Raising a lower bound with T1 and T2 operators, a few at a time: 5 electrons in 4 orbitals of nitrogen dioxide with its N–O3 bond stretched to 1.55 Å

Nitrogen dioxide (NO₂, SMILES O=N[O], with its heavy atoms numbered from the left), with its N–O3 bond stretched from 1.18 to 1.55 Å. It lies in the xy plane. Bond lengths in Å: O1–N 1.18. We keep 5 electrons in 4 localized ROHF/cc-pVDZ orbitals of the doublet, and freeze the other 18. Filled in the mean field: 1 = π(O1–N), 2 = pz(O3). Half filled: 3 = σ*(O1–N–O3). Empty: 4 = σ*(N–O3).

Let a_p and b_p remove an up and a down electron from orbital p, and E_pq = a_p†a_q + b_p†b_q. Then H = Σ h_pq E_pq + ½ Σ (pq|rs) (E_pq E_rs − δ_qr E_ps) is defined by these rounded integrals, with h_pq = h_qp and (pq|rs) = (qp|rs) = (rs|pq). Any others are set to zero. That can drop small repulsion integrals, apart from their mean field, which we add to h. With that and the rounding, this H is only a model of the active space. Energies are in millihartree.
h11 = −2298, h22 = −2104, h33 = −2062, h44 = −1979, h13 = −67, h14 = −8, h34 = 78
(11|11) = 638, (11|22) = 251, (11|33) = 485, (11|44) = 342, (22|22) = 715, (22|33) = 371, (22|44) = 608, (33|33) = 522, (33|44) = 461, (44|44) = 685
(13|13) = 134, (14|14) = 31, (23|23) = 9, (24|24) = 30, (34|34) = 89
(11|13) = −92, (11|14) = −10, (11|34) = 100, (22|13) = 58, (22|14) = −7, (22|34) = −118, (33|13) = 45, (33|14) = 25, (33|34) = 45, (44|13) = 82, (44|14) = 18, (44|34) = −76
(12|23) = 2, (12|24) = −3, (13|14) = 52, (13|34) = −9, (14|34) = 22, (23|24) = −10

E₀ is the lowest energy of this finite-basis H for 5 electrons with total spin 1/2. ⟨H⟩ is linear in the moments γ_pq = ⟨E_pq⟩ and Γ(pq|rs) = ⟨E_pq E_rs⟩ − δ_qr γ_ps, the spin-free one- and two-electron reduced density matrices (RDMs). As H is real, we can take the state to be real, with γ_pq = γ_qp and Γ(pq|rs) = Γ(rs|pq) = Γ(qp|sr). Minimizing ⟨H⟩ over all values of the moments that meet a chosen set of necessary conditions is a semidefinite program, and gives a lower bound (the variational 2-RDM method, or bootstrap).

Our operators are the excitations E_pq, the triplet excitations M_pq = √6 b_p†a_q, the singlet pairs S_pq = b_q a_p + b_p a_q, the triplet pairs T_pq = √6 a_q a_p, the hole pairs S† and T†, and c_p = √2 a_p and c†. The square roots only clear fractions. Averaging a state over all directions of its spin leaves γ and Γ unchanged, so we always do so, for trial states too. Then γ and Γ determine the averages of our operators' products, through ⟨a_p†a_q⟩ = γ_pq/2, ⟨a_p†b_r†b_s a_q⟩ = [2Γ(pq|rs) + Γ(ps|rq)]/6 and ⟨a_p†a_r†a_s a_q⟩ = [Γ(pq|rs) − Γ(ps|rq)]/6, and the same with a and b exchanged.

The N-representability conditions that we impose are:
- Sum rules, two for the number of electrons and one for the total spin: Σ γ_pp = 5, Σ_r Γ(pq|rr) = 4γ_pq and Σ Γ(pq|qp) = −4.
- The square O†O has ⟨O†O⟩ ≥ 0 for every real combination O of the operators in a chosen basis, so that their moment matrix ⟨A†B⟩ is positive semidefinite. It has a block for each type of operator, and the constant 1 counts as type E. Complete blocks give the P (S, T), Q (S†, T†) and G (E, M) conditions.

For a cubic operator O, the three-body terms cancel in the anticommutator {O†, O} = O†O + OO†, which we take as its square. So ⟨{O†, O}⟩ ≥ 0 is one more condition on the same moments (Erdahl). Cubic operators in the basis get blocks of their own, with entries ⟨{A†, B}⟩. The blocks Ec and Ma hold the products E_pq c_r (spin 1/2) and M_pq a_r (spin 3/2), and if complete they give the T2 condition. Sc and Ta hold S_pq c_r (spin 1/2) and T_pq a_r (spin 3/2), and give T1. Not all are independent, as S_pq c_r + S_qr c_p + S_rp c_q = 0.

This H is small enough to diagonalize, so we do that first. To make a trial state, we take the main kets of the exact lowest state, and optimize and round their amplitudes. This trial state, which we don't normalize, gives an upper bound. In its kets, pq creates the singlet pair a_p†b_q† + a_q†b_p†, pp creates a_p†b_p†, and a lone p creates a_p†.
ψ = 500|11 22 3⟩ − 30|11 44 3⟩ + 21|22 33 4⟩ − 19|11 33 4⟩ − 11|22 44 3⟩ + 9|22 44 1⟩ − 8|11 22 4⟩ − 5|22 33 1⟩
Its energy is U ≈ −6945.454, and its correlation energy, counted from its first ket, is 5.5. The orbitals hold 2.00, 1.99, 1.00 and 0.01 electrons. By the gap we mean U minus the lower bound, and by a gain or loss a rise or fall of the lower bound. We also use E₀ to judge our progress and decide when to stop.

We start with every linear and quadratic operator in the basis. The bound is then −6947.215.

At each step we look for single operators or small groups that would rule out the current minimizer, and shortlist them, mainly by cheap estimates that use ψ. We try each candidate by solving again, and keep the one that raises the bound most per operator. Those that we show or work through are picked afterwards: the winner, and a sample that favours large gains and violations. Choices are made before rounding, and ties or very near ties are broken arbitrarily. Gains, losses and computed bounds follow from the rounded gaps, so a very small gain or loss shows as zero. Moments, matrix entries, weights and other diagnostics are each rounded from unrounded values, so they can disagree in the last digits, or show as zero when small. Numbers are computed in floating point unless they are called proved. Proved bounds are rounded outwards, and the windows between them come from the printed numbers, as do percentages. By the minimizer we mean the optimal moments, taken near their analytic centre if they aren't unique.

The dual solution is a certificate: it writes ⟨H⟩ as the bound plus nonnegative terms, such as weighted squares. A term's slack is its value in ψ, so the slacks add up to the gap and show where the bound, or ψ, falls short. In a tight certificate, an operator's square can therefore have a large weight only if the operator nearly annihilates ψ. A certificate's split into squares isn't unique, so squares that we quote in different places can come from different splits. If a square averages to −v at the minimizer, forcing it up to zero should raise the bound by about kv²/2, where k is its stiffness. A new operator often gains more than that, since it allows other squares too. One extra solve gives the stiffness of every square: 1/k = gᵀ(∇²Φ)⁻¹g, where g is the gradient of that average with respect to the independent moments, and Φ = −μ Σ log det is the interior-point solver's barrier, summed over the blocks and scalar inequalities, at the central path's point with μ = gap/200.

Step 1. The gap is 1.761. We try 22 candidates, and show 6.
Terms with most slack, taking at most one from each block: the square of M44 − 0.83 M14 + 0.72 M34 + 0.62 M11 + … with weight 16 has 0.47; the square of E44 + 0.96 E22 − 0.94 E34 − 3.07 + … with weight 102 has 0.37.
add | lowest eigenvector of the enlarged matrix | eigenvalue −v | eigenvector's square in ψ | k | kv²/2 | gain
E23c4, E42c4, E44c2 | 0.9 E42c4 + 0.4 E44c2 − 0.03 E23c4 | −0.0053 | 0.0030 | 5500 | 0.077 | 0.066
E32c4, E42c4, E44c2 | 0.9 E42c4 + 0.4 E44c2 + 0.3 E32c4 | −0.0081 | 0.0037 | 7900 | 0.26 | 0.203
M11a3 | M11a3 | −0.00087 | 0.0013 | 9500 | 0.004 | 0.005
M43a4 | M43a4 | −0.015 | 0.010 | 1000 | 0.11 | 0.152
S13c4, S22c4, S33c4 | 0.7 S22c4 − 0.5 S13c4 − 0.5 S33c4 | −0.011 | 0.010 | 2600 | 0.16 | 0.164
S23c4, S24c3 | 0.8 S24c3 − 0.6 S23c4 | −0.013 | 0.0066 | 1300 | 0.11 | 0.134
We keep M43a4, which takes two electrons from σ*(O1–N–O3) and σ*(N–O3) and puts one into σ*(N–O3).

Step 2. The gap is 1.609. We try 22 candidates, and show 7.
Gains from some candidates: E32c4, E42c4 and E44c2 → 0.080; M11a4 and M41a3 → 0.134; M11a4 and M41a4 → 0.091; M33a4 → 0.047; S12c4, S23c1 and S24c1 → 0.056; S23c1 and S24c1 → 0.046; S24c1 → 0.016.
A larger group can help where its members can't. So when progress is slow, we may also add many of a block's operators at once, and repeatedly drop those that the certificate needs least. Of the groups along the way that are small enough for one step (never over 14) and keep over 15% of the gain that the pruning starts with, we take the one that gains most per operator. Blocks that are hardly violated or lack fewer than four operators are left out. A dash means that the operators added gain too little to be worth pruning, or that pruning left no such group.
block | lowest eigenvalue if complete | missing operators | gain from all | group left by pruning | its gain | per operator
Ec | −0.014 | 64 | 1.220 | E11c1, E11c4, E13c3, E13c4, E14c1, E14c3, E22c1, E33c1, E34c1, E41c4, E43c1, E43c3, E43c4, E44c3 | 0.559 | 0.040
Ma | −0.0079 | 23 | 0.530 | M11a4, M13a4, M41a3 | 0.209 | 0.070
Sc | −0.024 | 24 | 1.134 | S11c3, S22c1, S33c1, S33c4, S34c1, S44c1, S44c3 | 0.807 | 0.115
We keep S11c3, S22c1, S33c1, S33c4, S34c1, S44c1 and S44c3.

Step 3. The gap is 0.802. We try 23 candidates, and show 7.
Terms with most slack: the square of S34c1 − 0.87 S44c1 − 0.44 S33c4 + 0.32 S33c1 + … with weight 26 has 0.17; the square of M43a4 with weight 16 has 0.16.
The minimizer has Γ(44|44) = 0.014 (0.009 in ψ) and Γ(33|44) = 0.019 (0.014 in ψ). For A = M43a4 and B = M31a4,
⟨{A†, A}⟩ = 3γ44 − Γ(33|44) − 2Γ(34|43) − 3Γ(44|44) = 0
⟨{A†, B}⟩ = −3Γ(13|43) = 0.0018, ⟨{B†, B}⟩ = 3γ33 − 2Γ(11|33) + Γ(11|44) − Γ(13|31) − Γ(14|41) − 2Γ(33|44) − Γ(34|43) = 0.017
So O = A − 0.1B has ⟨{O†, O}⟩ = −0.00019, against 0.010 in ψ.
Adding M31a4 would give the enlarged matrix the lowest eigenvalue −0.00018, whose eigenvector's square has stiffness 82000, which suggests a gain of 0.001. It gains 0.003.
Other candidates:
add | eigenvector | −v | in ψ | k | kv²/2 | gain
M22a4 | M43a4 − 0.1 M22a4 | −0.00018 | 0.010 | 46000 | 0.001 | 0.002
M33a4 | M43a4 + 0.02 M33a4 | −0.0012 | 0.010 | 28000 | 0.020 | 0.018
S12c4 | S12c4 | −0.0026 | 0.0012 | 6700 | 0.023 | 0.021
S12c4, S24c1 | 0.8 S12c4 − 0.7 S24c1 | −0.0045 | 0.0017 | 5000 | 0.051 | 0.049
S22c3 | 0.7 S44c1 + 0.7 S33c4 − 0.2 S34c1 + 0.03 S22c3 + … | −0.0024 | 0.0017 | 21000 | 0.060 | 0.080
S24c1 | S24c1 | −0.0020 | 0.0012 | 11000 | 0.022 | 0.024
We keep S22c3, which takes three electrons from pz(O3) and σ*(O1–N–O3). The new certificate has S22c3 in the square of S44c1 + 0.63 S33c4 − 0.2 S34c1 + 0.03 S22c3 + …, with weight 36, and its cross terms with S22c3 supply −4.6 of the coefficient −20 of Γ(23|24) in ⟨H⟩.

Step 4. The gap is 0.722. We try 22 candidates, and show 7.
The minimizer has Γ(44|44) = 0.013 (0.009 in ψ). For A = M41a4, B = M13a4 and C = M41a3,
⟨{A†, A}⟩ = 3γ44 − Γ(11|44) − 2Γ(14|41) − 3Γ(44|44) = 0.0028
⟨{A†, B}⟩ = −3Γ(13|14) = 0.132, ⟨{B†, B}⟩ = 3γ11 − 2Γ(11|33) − 2Γ(11|44) − Γ(13|31) − Γ(14|41) + Γ(33|44) − Γ(34|43) = 2.97
⟨{A†, C}⟩ = Γ(11|34) − Γ(13|41) − 3Γ(34|44) = −0.07, ⟨{B†, C}⟩ = 3Γ(14|14) = −0.15, ⟨{C†, C}⟩ = 3γ44 + Γ(11|33) − 2Γ(11|44) − Γ(13|31) − Γ(14|41) − 2Γ(33|44) − Γ(34|43) = 2.99
So O = A − 0.04B + 0.02C has ⟨{O†, O}⟩ = −0.0044, against 0.0044 in ψ.
Adding M13a4, M41a3 and M41a4 would give eigenvalue −0.0048 and stiffness 5300, so we expect 0.061. They gain 0.056, and separately they gain 0.000, 0.000 and 0.003.
Other candidates:
add | eigenvector | −v | in ψ | k | kv²/2 | gain
M41a4 | 0.9 M43a4 − 0.3 M41a4 | −0.00042 | 0.010 | 16000 | 0.001 | 0.003
S12c4, S23c4 | 0.8 S12c4 + 0.6 S23c4 | −0.0043 | 0.0015 | 5300 | 0.049 | 0.051
S12c4, S23c4, S24c1 | 0.8 S12c4 + 0.5 S23c4 − 0.4 S24c1 | −0.0052 | 0.0016 | 6600 | 0.089 | 0.106
S13c4 | 0.7 S44c1 + 0.6 S33c4 + 0.3 S13c4 + 0.2 S33c1 + … | −0.00064 | 0.0017 | 54000 | 0.011 | 0.026
S22c4 | 0.7 S34c1 − 0.5 S44c1 − 0.4 S33c4 + 0.3 S22c4 + … | −0.00077 | 0.0031 | 18000 | 0.005 | 0.027
S24c1 | S24c1 | −0.0013 | 0.0012 | 12000 | 0.010 | 0.012
We keep S12c4, S23c4 and S24c1. Since S23c4 takes an electron from the nearly empty σ*(N–O3), and its adjoint puts an electron into the nearly full pz(O3), both nearly annihilate ψ, and its square averages to only 0.0045 there. The new certificate has S23c4 in the square of S23c4 + 0.64 S12c4 − 0.18 S24c1, with weight 12, and its cross terms with S23c4 supply 34 of the coefficient 116 of Γ(13|22) in ⟨H⟩.

Step 5. The gap is 0.616. We try 26 candidates, and show 9.
(a) The minimizer has Γ(11|22) = 3.954 (3.970 in ψ). For A = S12c4, B = S24c1 and C = S12c3,
⟨{A†, A}⟩ = 4 − 2γ11 − 2γ22 − 2γ44 + 2Γ(11|22) + Γ(11|44) + 2Γ(12|21) + Γ(22|44) = 0.0008
⟨{A†, B}⟩ = −2 + γ11 + γ22 + γ44 − Γ(11|22) − Γ(12|21) + Γ(14|41) − Γ(22|44) − Γ(24|42) = 0.0003, ⟨{B†, B}⟩ = 4 − 2γ11 − 2γ22 − 2γ44 + Γ(11|22) + Γ(11|44) + 2Γ(22|44) + 2Γ(24|42) = 0.0001
⟨{A†, C}⟩ = −2γ34 + Γ(11|34) + Γ(22|34) = −0.054, ⟨{B†, C}⟩ = γ34 + Γ(13|41) − Γ(22|34) − Γ(23|42) = 0.027, ⟨{C†, C}⟩ = 4 − 2γ11 − 2γ22 − 2γ33 + 2Γ(11|22) + Γ(11|33) + 2Γ(12|21) + Γ(22|33) = 1.98
So O = A − 0.8B + 0.04C has ⟨{O†, O}⟩ = −0.0025, against 0.0024 in ψ.
Adding S12c3 would give eigenvalue −0.0015 and stiffness 15000, so we expect 0.017. It gains 0.026.
(b) The minimizer has Γ(44|44) = 0.013 (0.009 in ψ) and Γ(33|44) = 0.019 (0.014 in ψ). For A = M43a4 and B = M33a4,
⟨{A†, A}⟩ = 3γ44 − Γ(33|44) − 2Γ(34|43) − 3Γ(44|44) = 0
⟨{A†, B}⟩ = 3γ34 − 3Γ(33|34) − 3Γ(34|44) = −0.069, ⟨{B†, B}⟩ = 3γ33 − 3Γ(33|33) − Γ(33|44) − 2Γ(34|43) = 2.96
So O = A + 0.02B has ⟨{O†, O}⟩ = −0.0016, against 0.010 in ψ.
Adding M33a4 would give eigenvalue −0.0016 and stiffness 14000, so we expect 0.018. It gains 0.007.
(c) The minimizer has Γ(11|22) = 3.954 (3.970 in ψ) and γ44 = 0.0156 (0.0122 in ψ). For A = S24c1 and B = S23c1,
⟨{A†, A}⟩ = 4 − 2γ11 − 2γ22 − 2γ44 + Γ(11|22) + Γ(11|44) + 2Γ(22|44) + 2Γ(24|42) = 0.0001
⟨{A†, B}⟩ = −2γ34 + Γ(11|34) + 2Γ(22|34) + 2Γ(23|42) = −0.054, ⟨{B†, B}⟩ = 4 − 2γ11 − 2γ22 − 2γ33 + Γ(11|22) + Γ(11|33) + 2Γ(22|33) + 2Γ(23|32) = 1.98
So O = A + 0.03B has ⟨{O†, O}⟩ = −0.0014, against 0.0010 in ψ.
Adding S23c1 would give eigenvalue −0.0019 and stiffness 21000, so we expect 0.038. It gains 0.038.
Gains from other candidates: M41a4 → 0.000; S13c2 → 0.005; S13c4 and S22c4 → 0.064; S14c3 and S22c4 → 0.064; S22c4 → 0.033; S24c3 → 0.016.
We keep S23c1, which takes three electrons from π(O1–N), pz(O3) and σ*(O1–N–O3). To see why S24c1 and S23c1 go together, note that S24c1|11 22 4⟩ = S23c1|11 22 3⟩. These kets have amplitudes −8 and 500 in ψ, so they cancel in S24c1 + 0.016 S23c1. Its square averages to 0.00064 in ψ, against 0.0012 for S24c1 alone. The new certificate has S23c1 in the square of S24c1 − 0.53 S12c4 − 0.2 S23c4 + 0.03 S23c1, with weight 21.

Step 6. The gap is 0.578. We try 26 candidates, and show 9.
Slack in each block or other part of the certificate, leaving out any that rounds to zero: E 0.03, M 0.07, S† 0.12, T† 0.13, Ma 0.03, Sc 0.20.
Terms with most slack: the square of T13† + 0.36 T14† + … with weight 115 has 0.13; the square of S34c1 + 0.47 S33c1 − 0.36 S44c1 − 0.34 S33c4 + … with weight 45 has 0.10; the square of M14 + 0.19 M13 + 0.17 M11 − 0.15 M34 + … with weight 52 has 0.07.
The minimizer has γ33 = 1.009 (1.003 in ψ) and γ44 = 0.0156 (0.0122 in ψ). For A = S23c4 and B = S34c2,
⟨{A†, A}⟩ = 4 − 2γ22 − 2γ33 − 2γ44 + 2Γ(22|33) + Γ(22|44) + 2Γ(23|32) + Γ(33|44) = 0.0002
⟨{A†, B}⟩ = −2 + γ22 + γ33 + γ44 − Γ(22|33) − Γ(23|32) + Γ(24|42) − Γ(33|44) − Γ(34|43) = −0.0033, ⟨{B†, B}⟩ = 4 − 2γ22 − 2γ33 − 2γ44 + Γ(22|33) + Γ(22|44) + 2Γ(33|44) + 2Γ(34|43) = 0.011
So O = A + 0.3B has ⟨{O†, O}⟩ = −0.00079, against 0.0035 in ψ.
Adding S34c2 would give eigenvalue −0.00073 and stiffness 22000, so we expect 0.006. It gains 0.009.
Other candidates:
add | eigenvector | −v | in ψ | k | kv²/2 | gain
M11a4, M31a4, M41a3 | 0.8 M11a4 + 0.6 M43a4 − 0.2 M31a4 − 0.025 M41a3 | −0.0013 | 0.0042 | 17000 | 0.014 | 0.010
M33a4 | M43a4 + 0.017 M33a4 | −0.00091 | 0.010 | 15000 | 0.006 | 0.003
S12c3 | 0.9 S12c4 − 0.4 S24c1 + 0.3 S23c4 + 0.018 S12c3 + … | −0.00031 | 0.00075 | 26000 | 0.001 | 0.004
S13c4 | 0.7 S44c1 + 0.6 S33c4 + 0.3 S13c4 + 0.08 S33c1 + … | −0.00095 | 0.0018 | 28000 | 0.013 | 0.032
S13c4, S22c4 | 0.6 S22c4 − 0.5 S13c4 − 0.4 S33c4 − 0.3 S44c1 + … | −0.0042 | 0.0055 | 3900 | 0.034 | 0.067
S14c3 | 0.7 S44c1 + 0.6 S33c4 − 0.3 S14c3 + 0.2 S33c1 + … | −0.0010 | 0.0015 | 31000 | 0.016 | 0.032
S22c4 | 0.7 S34c1 + 0.4 S22c4 − 0.4 S44c1 − 0.3 S33c4 + … | −0.0010 | 0.0034 | 20000 | 0.010 | 0.037
S44c2 | 0.7 S23c4 + 0.6 S12c4 + 0.2 S44c2 − 0.2 S24c1 + … | −0.0018 | 0.0016 | 14000 | 0.023 | 0.027
We keep S22c4, which takes three electrons from pz(O3) and σ*(N–O3). Since S22c4 takes an electron from the nearly empty σ*(N–O3), and its adjoint puts an electron into the nearly full pz(O3), both nearly annihilate ψ, and its square averages to only 0.020 there. The new certificate has S22c4 in the square of S34c1 + 0.54 S33c1 + 0.27 S22c4 − 0.018 S22c1 + …, with weight 62, and its cross terms with S22c4 supply −2.5 of the coefficient −14 of Γ(14|22) in ⟨H⟩.

Step 7. The gap is 0.541. We try 24 candidates, and show 9.
The minimizer has γ33 = 1.009 (1.003 in ψ) and γ44 = 0.0155 (0.0122 in ψ). For A = S23c4 and B = S24c3,
⟨{A†, A}⟩ = 4 − 2γ22 − 2γ33 − 2γ44 + 2Γ(22|33) + Γ(22|44) + 2Γ(23|32) + Γ(33|44) = 0.0003
⟨{A†, B}⟩ = −2 + γ22 + γ33 + γ44 − Γ(22|33) − Γ(22|44) − Γ(23|32) − Γ(24|42) + Γ(34|43) = 0.0046, ⟨{B†, B}⟩ = 4 − 2γ22 − 2γ33 − 2γ44 + Γ(22|33) + 2Γ(22|44) + 2Γ(24|42) + Γ(33|44) = 0.005
So O = A − 0.6B has ⟨{O†, O}⟩ = −0.0034, against 0.0087 in ψ.
Adding S24c3 would give eigenvalue −0.0027 and stiffness 4300, so we expect 0.016. It gains 0.011.
Other candidates:
add | eigenvector | −v | in ψ | k | kv²/2 | gain
M11a4, M31a4, M41a3 | 0.7 M11a4 + 0.7 M43a4 − 0.2 M31a4 − 0.021 M41a3 | −0.0011 | 0.0049 | 16000 | 0.010 | 0.005
M22a4 | M43a4 − 0.05 M22a4 | −0.000056 | 0.010 | 9600 | <0.001 | 0.000
S11c2 | S23c4 + 0.2 S12c4 − 0.01 S11c2 + … | −0.00078 | 0.0030 | 17000 | 0.005 | 0.011
S11c4 | 0.6 S44c1 + 0.6 S34c1 + 0.4 S33c1 − 0.07 S11c4 + … | −0.00013 | 0.00075 | 400000 | 0.003 | 0.007
S13c2 | 0.8 S12c4 − 0.5 S24c1 + 0.4 S23c4 − 0.015 S13c2 + … | −0.00022 | 0.00091 | 45000 | 0.001 | 0.003
S13c4 | 0.5 S13c4 − 0.5 S22c4 + 0.5 S33c4 + 0.4 S44c1 + … | −0.0021 | 0.0043 | 9200 | 0.020 | 0.030
S14c3 | 0.5 S33c4 − 0.5 S14c3 + 0.5 S44c1 − 0.4 S22c4 + … | −0.0017 | 0.0031 | 12000 | 0.017 | 0.030
S44c2 | 0.8 S23c4 + 0.5 S12c4 − 0.2 S24c1 + 0.2 S44c2 + … | −0.0018 | 0.0018 | 15000 | 0.024 | 0.022
We keep S13c4, which takes three electrons from π(O1–N), σ*(O1–N–O3) and σ*(N–O3).

Step 8. The gap is 0.511. We try 17 candidates, and show 7.
The minimizer has γ34 = −0.025 (−0.017 in ψ; coefficient 156 in ⟨H⟩, counting every term with this moment) and Γ(44|44) = 0.0121 (0.0087 in ψ). For A = E42c4, B = E32c4 and C = E44c2,
⟨{A†, A}⟩ = 2γ44 + Γ(22|44) + 2Γ(24|42) − Γ(44|44) = 0.01758
⟨{A†, B}⟩ = 2γ34 + 2Γ(23|42) − Γ(34|44) = −0.00961, ⟨{B†, B}⟩ = 2γ33 + Γ(22|44) + 2Γ(23|32) − Γ(33|44) = 0.0112
⟨{A†, C}⟩ = −γ44 − Γ(44|44) = −0.02736, ⟨{B†, C}⟩ = −γ34 − Γ(23|42) − Γ(34|44) = 0.00575, ⟨{C†, C}⟩ = 2γ44 + 2Γ(44|44) = 0.0547
So O = A + 0.6B + 0.43C has ⟨{O†, O}⟩ = −0.00037, against 0.0054 in ψ.
Adding E32c4, E42c4 and E44c2 would give eigenvalue −0.00024 and stiffness 11000, so we expect less than 0.001. They gain 0.000.
Other candidates:
add | eigenvector | −v | in ψ | k | kv²/2 | gain
M11a4, M13a4, M41a3 | M11a4 − 0.03 M41a3 + 0.012 M13a4 + … | −0.00051 | 0.00028 | 9000 | 0.001 | 0.001
M11a4, M21a2, M41a3 | M11a4 + 0.08 M21a2 − 0.03 M41a3 + … | −0.00022 | 0.00054 | 8800 | <0.001 | 0.000
S11c2 | S23c4 + 0.1 S12c4 − 0.05 S24c1 − 0.011 S11c2 + … | −0.00091 | 0.0034 | 16000 | 0.007 | 0.013
S11c4 | 0.6 S44c1 + 0.5 S34c1 + 0.4 S33c1 − 0.07 S11c4 + … | −0.000090 | 0.0012 | 240000 | 0.001 | 0.003
S24c3 | 0.8 S23c4 − 0.5 S24c3 − 0.1 S24c1 + 0.04 S12c4 + … | −0.0028 | 0.0061 | 3600 | 0.014 | 0.009
S44c2 | 0.8 S23c4 + 0.4 S12c4 − 0.3 S24c1 + 0.2 S44c2 + … | −0.0017 | 0.0022 | 15000 | 0.022 | 0.016
We keep S44c2, which takes three electrons from pz(O3) and σ*(N–O3). The new certificate has S44c2 in the square of S23c4 + 0.65 S12c4 − 0.25 S24c1 + 0.15 S44c2 + …, with weight 17, and its cross terms with S44c2 supply −10 of the coefficient −20 of Γ(23|42) in ⟨H⟩.

Step 9. The gap is 0.495. We try 21 candidates, and show 8.
(a) The minimizer has γ44 = 0.0137 (0.0122 in ψ). For A = S23c4 and B = S11c2,
⟨{A†, A}⟩ = 4 − 2γ22 − 2γ33 − 2γ44 + 2Γ(22|33) + Γ(22|44) + 2Γ(23|32) + Γ(33|44) = 0.0001
⟨{A†, B}⟩ = −2Γ(13|14) = 0.087, ⟨{B†, B}⟩ = 8 − 8γ11 − 4γ22 + 4Γ(11|11) + 4Γ(11|22) = 7.93
So O = A − 0.01B has ⟨{O†, O}⟩ = −0.00085, against 0.0036 in ψ.
Adding S11c2 would give eigenvalue −0.0011 and stiffness 2700, so we expect 0.002. It gains 0.010.
(b) The minimizer has γ34 = −0.021 (−0.017 in ψ; coefficient 156 in ⟨H⟩) and Γ(44|44) = 0.0116 (0.0087 in ψ). For A = E32c4, B = E42c4 and C = E44c2,
⟨{A†, A}⟩ = 2γ33 + Γ(22|44) + 2Γ(23|32) − Γ(33|44) = 0.00380
⟨{A†, B}⟩ = 2γ34 + 2Γ(23|42) − Γ(34|44) = −0.00598, ⟨{B†, B}⟩ = 2γ44 + Γ(22|44) + 2Γ(24|42) − Γ(44|44) = 0.01581
⟨{A†, C}⟩ = −γ34 − Γ(23|42) − Γ(34|44) = 0.00520, ⟨{B†, C}⟩ = −γ44 − Γ(44|44) = −0.02531, ⟨{C†, C}⟩ = 2γ44 + 2Γ(44|44) = 0.0506
So O = A + B + 0.4C has ⟨{O†, O}⟩ = −0.00034, against 0.0077 in ψ.
Adding E32c4, E42c4 and E44c2 would give eigenvalue −0.00016 and stiffness 4400, so we expect less than 0.001. They gain 0.000.
Gains from other candidates: M11a4, M13a4 and M41a3 → 0.003; M13a4, M31a4 and M41a4 → 0.002; S13c2 → 0.002; S24c3 → 0.005; S33c2 → 0.001; S34c2 → 0.005.
We keep S11c2, which takes three electrons from π(O1–N) and pz(O3).

Step 10. The gap is 0.485. We try 13 candidates, and show 6.
Gains from some candidates: M11a4, M13a4 and M41a3 → 0.002; M11a4 and M41a3 → 0.000; M13a4, M31a4 and M41a4 → 0.000; S11c4 → 0.002; S12c3 and S34c2 → 0.005; S34c2 → 0.002.
We again try pruning whole blocks.
block | lowest eigenvalue if complete | missing operators | gain from all | group left by pruning | its gain | per operator
Ec | −0.0021 | 64 | 0.222 | E11c1, E12c2, E13c4, E14c3, E22c1, E22c4, E33c4, E34c1, E34c4, E41c3, E43c3, E43c4, E44c1, E44c3 | 0.062 | 0.0044
Ma | −0.0023 | 23 | 0.010 | M11a3, M11a4, M13a4, M31a4, M41a3, M41a4 | 0.009 | 0.0015
Sc | −0.00092 | 8 | 0.010 | S11c4, S24c3, S33c2 | 0.008 | 0.0027
We keep E11c1, E12c2, E13c4, E14c3, E22c1, E22c4, E33c4, E34c1, E34c4, E41c3, E43c3, E43c4, E44c1 and E44c3.

Step 11. The gap is 0.423. We try 28 candidates, and show 8.
Slack by part: E 0.028, M 0.032, S† 0.089, T† 0.067, Ec 0.087, Sc 0.120.
Terms with most slack: the square of E11c1 − 0.49 E22c1 − 0.48 E43c3 + 0.48 E34c1 + … with weight 65 has 0.09; the square of T13† + 0.22 T14† + … with weight 46 has 0.07; the square of S23c4 − 0.72 S24c1 + 0.39 S12c4 + 0.08 S44c2 + … with weight 15 has 0.05.
add | eigenvector | −v | in ψ | k | kv²/2 | gain
E31c1 | 0.7 E11c1 − 0.3 E22c1 − 0.3 E43c3 + 0.005 E31c1 + … | −0.000023 | 0.00053 | 4300000 | 0.001 | 0.003
E32c2, E42c2, E43c1, E44c4 | 0.6 E44c4 − 0.5 E43c4 − 0.3 E33c4 + 0.3 E11c1 + … | −0.00085 | 0.00088 | 74000 | 0.027 | 0.074
E32c2, E42c2, E44c4 | 0.5 E11c1 − 0.4 E43c4 + 0.3 E44c4 − 0.3 E43c3 + … | −0.00033 | 0.00055 | 450000 | 0.025 | 0.042
E33c1 | 0.5 E11c1 + 0.5 E34c1 − 0.4 E44c1 + 0.2 E33c1 + … | −0.00032 | 0.00065 | 110000 | 0.006 | 0.013
E41c1 | 0.6 E11c1 − 0.4 E43c4 − 0.4 E43c3 − 0.01 E41c1 + … | −0.00013 | 0.00057 | 1000000 | 0.008 | 0.014
E42c2, E43c1, E44c4 | 0.5 E43c4 − 0.5 E44c4 − 0.4 E11c1 + 0.3 E43c3 + … | −0.00050 | 0.00087 | 170000 | 0.021 | 0.050
S24c3 | 0.8 S23c4 − 0.5 S24c3 − 0.2 S24c1 − 0.2 S12c4 + … | −0.00077 | 0.0055 | 5100 | 0.002 | 0.003
S34c2 | 0.9 S23c4 + 0.3 S34c2 − 0.2 S24c1 − 0.2 S12c4 + … | −0.00040 | 0.0028 | 21000 | 0.002 | 0.003
We keep E32c2, E42c2, E43c1 and E44c4. Note that E44c4|11 44 3⟩ = E42c2|11 22 3⟩. These kets have amplitudes −30 and 500 in ψ, so they cancel in E44c4 + 0.06 E42c2. Its square averages to 0.0051 in ψ, against 0.012 for E44c4 alone.

Step 12. The gap is 0.349. We try 22 candidates, and show 9.
add | eigenvector | −v | in ψ | k | kv²/2 | gain
E13c3 | 0.7 E44c4 − 0.4 E43c4 − 0.4 E13c3 − 0.3 E33c4 + … | −0.00014 | 0.00056 | 100000 | 0.001 | 0.008
E14c4 | 0.6 E12c2 + 0.5 E11c1 − 0.4 E44c1 + 0.08 E14c4 + … | −0.00077 | 0.00058 | 7500 | 0.002 | 0.019
E31c1 | 0.6 E44c4 − 0.5 E43c4 + 0.4 E11c1 − 0.008 E31c1 + … | −0.000024 | 0.00055 | 420000 | <0.001 | 0.001
E33c3 | 0.6 E11c1 − 0.4 E43c4 + 0.3 E44c4 − 0.004 E33c3 + … | −0.000019 | 0.00043 | 11000000 | 0.002 | 0.003
E41c4 | 0.6 E11c1 − 0.4 E43c4 + 0.3 E44c4 + 0.2 E41c4 + … | −0.000025 | 0.00051 | 1300000 | <0.001 | 0.002
M11a4, M13a4, M41a3 | M11a4 − 0.03 M43a4 − 0.024 M41a3 + 0.01 M13a4 | −0.00015 | 0.00012 | 10000 | <0.001 | 0.000
S12c3 | 0.7 S12c4 + 0.7 S23c4 − 0.2 S24c1 + 0.013 S12c3 + … | −0.00012 | 0.0012 | 25000 | <0.001 | 0.001
S24c3 | 0.8 S23c4 − 0.6 S24c1 − 0.2 S24c3 + 0.1 S12c4 + … | −0.00014 | 0.0030 | 18000 | <0.001 | 0.001
S34c2 | 0.8 S23c4 − 0.6 S24c1 + 0.2 S34c2 + 0.2 S12c4 + … | −0.00011 | 0.0018 | 49000 | <0.001 | 0.001
We keep E14c4, which takes two electrons from σ*(N–O3) and puts one into π(O1–N).

Step 13. The gap is 0.330. We try 18 candidates, and show 5.
add | eigenvector | −v | in ψ | k | kv²/2 | gain
E13c3 | 0.6 E11c1 − 0.4 E43c4 + 0.4 E44c4 − 0.2 E13c3 + … | −0.000041 | 0.00040 | 1400000 | 0.001 | 0.004
E13c3, E14c1, E33c1 | 0.4 E43c4 − 0.4 E44c4 − 0.4 E11c1 − 0.3 E34c1 + … | −0.000075 | 0.00048 | 470000 | 0.001 | 0.004
S24c3 | 0.8 S23c4 − 0.5 S24c3 − 0.2 S24c1 − 0.09 S44c2 + … | −0.0011 | 0.0060 | 4000 | 0.002 | 0.006
E41c1 | 0.6 E11c1 − 0.4 E43c4 − 0.3 E44c1 − 0.007 E41c1 + … | −0.000051 | 0.00038 | 1900000 | 0.002 | 0.006
S34c2 | 0.9 S23c4 + 0.3 S34c2 − 0.2 S24c1 − 0.04 S44c2 + … | −0.00055 | 0.0029 | 20000 | 0.003 | 0.006
We keep S24c3, which takes three electrons from pz(O3), σ*(O1–N–O3) and σ*(N–O3).

Step 14. The gap is 0.324. We try 20 candidates, and show 7.
add | eigenvector | −v | in ψ | k | kv²/2 | gain
E11c4, E33c1 | 0.7 E12c2 − 0.5 E34c1 + 0.3 E11c1 − 0.2 E33c1 + … | −0.00020 | 0.00048 | 20000 | <0.001 | 0.001
E11c4, E33c1, E34c3 | 0.7 E12c2 − 0.5 E34c1 + 0.3 E11c1 − 0.2 E33c1 + … | −0.00027 | 0.00041 | 19000 | 0.001 | 0.004
E11c4, E33c1, E41c1 | 0.7 E12c2 + 0.4 E11c1 − 0.4 E34c1 − 0.2 E44c1 + … | −0.00029 | 0.00038 | 21000 | 0.001 | 0.012
E34c3, E41c1 | 0.6 E11c1 − 0.4 E43c4 − 0.3 E44c1 − 0.3 E44c3 + … | −0.00011 | 0.00045 | 220000 | 0.001 | 0.011
E41c1 | 0.6 E11c1 − 0.4 E43c4 − 0.3 E44c1 − 0.009 E41c1 + … | −0.000070 | 0.00041 | 800000 | 0.002 | 0.007
S12c3 | 0.7 S12c4 − 0.6 S24c1 − 0.3 S23c4 + 0.011 S12c3 + … | −0.000071 | 0.0021 | 13000 | <0.001 | 0.000
S33c2 | S24c1 + 0.2 S24c3 − 0.2 S23c4 − 0.05 S33c2 + … | −0.000043 | 0.00064 | 140000 | <0.001 | 0.000
We keep E41c1, which takes two electrons from π(O1–N) and puts one into σ*(N–O3).

At steps 8 and 13 we also tried adding many operators at once and pruning them, but got no better small group. With 38 operators added, the bound is −6945.771 and the gap is 0.317. We stop here, after trying two more steps and undoing them, because they gain little per operator. The first one's best candidate, E34c3, would gain only 0.004. Adding many operators at once and pruning them gives no better small group.

To judge what completing one block would gain, we can add up kv²/2 over the negative eigenvectors that it would have at the last minimizer:
block | lowest eigenvalue | Σ kv²/2 | gain
Ec | −0.0016 | 0.026 | 0.054
Ma | −0.00020 | <0.001 | 0.000
Sc | −0.00014 | <0.001 | 0.002
Ta | 0.0011 | 0 | 0.000
Completing every cubic block would leave a gap of 0.262.

To see which of the first 13 choices still matter, we take each out of the final basis in turn:
operators | gain when added | loss if removed now
M43a4 | 0.152 | 0.000
S11c3, S22c1, S33c1, S33c4, S34c1, S44c1, S44c3 | 0.807 | 0.550
S22c3 | 0.080 | 0.038
S12c4, S23c4, S24c1 | 0.106 | 0.093
S23c1 | 0.038 | 0.030
S22c4 | 0.037 | 0.005
S13c4 | 0.030 | 0.035
S44c2 | 0.016 | 0.003
S11c2 | 0.010 | 0.002
E11c1, E12c2, E13c4, E14c3, E22c1, E22c4, E33c4, E34c1, E34c4, E41c3, E43c3, E43c4, E44c1, E44c3 | 0.062 | 0.166
E32c2, E42c2, E43c1, E44c4 | 0.074 | 0.084
E14c4 | 0.019 | 0.030
S24c3 | 0.006 | 0.007

The sum-of-squares certificate for the conditions that we chose, rounded to rational numbers and verified in exact arithmetic, proves E₀ ≥ −6945.771. These are some of its main squares:
weight | operator | slack
103 | S11† + 0.33 S33† + 0.21 S14† + 0.08 S34† + … | 0.001
62 | S22† − 0.13 S14† + 0.1 S33† − 0.08 S34† + … | 0.005
55 | M14 − 0.14 M34 + 0.1 M13 + 0.07 M22 + … | 0.026
85 | E11c1 − 0.65 E43c4 − 0.5 E44c1 − 0.5 E22c1 + … | 0.092
34 | S44c1 + 0.98 S34c1 + 0.56 S33c4 + 0.55 S33c1 + … | 0.035
18 | S24c1 − 0.62 S23c4 − 0.39 S12c4 + 0.21 S24c3 + … | 0.041
Note that E11c1|11 22 3⟩ = 0.5 E22c1|11 22 3⟩. So this ket of ψ is annihilated by E11c1 − 0.5 E22c1. Its square averages to 0.015 in ψ, against 2.0 for E11c1 alone.

With the trial state, we have proved −6945.771 ≤ E₀ ≤ −6945.453, a window of 0.318, or 5.8% of ψ's correlation energy. Our earlier diagonalization gave E₀ ≈ −6945.492, so the lower bound is off by 0.279 and the upper by 0.039.